A Delsarte–Yudin test of 17 mutually unbiased bases in dimension 16 as a ground state of exp(−r²) on ℂP¹⁵

N = 272 pure states of a system with 16 levels act as classical particles. Unit vectors x and y have the distance r = √(1 − |⟨x,y⟩|²). The energy E sums exp(−r²) over all 36856 pairs, and E₀ is its minimum. The candidate is all 17 mutually unbiased bases that are known to exist here.

Bounds are rounded outwards (lower ones down, upper ones up).

A vector is orthogonal to the 15 others of its basis, and has squared overlap 1/16 with the 256 in other bases.

With t = |⟨x,y⟩|², a pair has f(t) = exp(t − 1). The zonal polynomials of ℂP¹⁵ are P₁ = (16t − 1)/15, P₂ = (153t² − 34t + 1)/120, P₃ = (1140t³ − 513t² + 54t − 1)/680, … Decimals are calculated from unrounded values, and then rounded.
t | partners n | f | P₁ | P₂ | P₃
0 | 15 | 0.36787944117 | −1/15 | 1/120 | −1/680
1/16 | 256 | 0.39160562668 | 0 | −9/2048 | 133/139264
So E/N = ½ Σ n f = 52.88461602. The candidate's structure factors S_k = 1 + Σ n P_k are S₁ = 0, S₂ = 0, S₃ = 665/544, so it's a 2-design. Any configuration's S_k are sums of squares, and for h = Σ c_k P_k,
2E/N = 272c₀ − h(1) + Σ n (f − h) + Σ_(k≥1) c_k S_k.
A bound needs h ≤ f and c₁, c₂, … ≥ 0.

Equality needs h to touch f at each of the candidate's values of t, tangentially except at 0. That takes degree 2, which the design's strength covers. The divided differences of f at 0, 1/16, 1/16 are
order 0: 0.36787944117, 0.39160562668, 0.39160562668
order 1: 0.37961896809, 0.39160562668
order 2: 0.19178653746
Newton's products expand as
t = 1/16 + (15/16) P₁
t(t − 1/16) = 15/4352 + (115/768) P₁ + (40/51) P₂
So h = 0.39226665564 + 0.38461081879 P₁ + 0.15042081369 P₂. The slack f − h = t(t − 1/16)² f⁽³⁾(ξ)/6 is nonnegative, like every derivative of f.

Hence E₀/N ≥ (272c₀ − h(1))/2 ≈ (272 × 0.39226665564 − 0.92729828812)/2. Both slack sums vanish exactly on the candidate, so it is a ground state, and 52.884616 ≤ E₀/N ≤ 52.884617. Newton's products have no negative coefficient on P₁, P₂, …, so the proof works for every f with nonnegative derivatives: the candidate is universally optimal in Cohn and Kumar's sense.

Lower degrees give 52.8793 (degree 1, contacts at 0.059).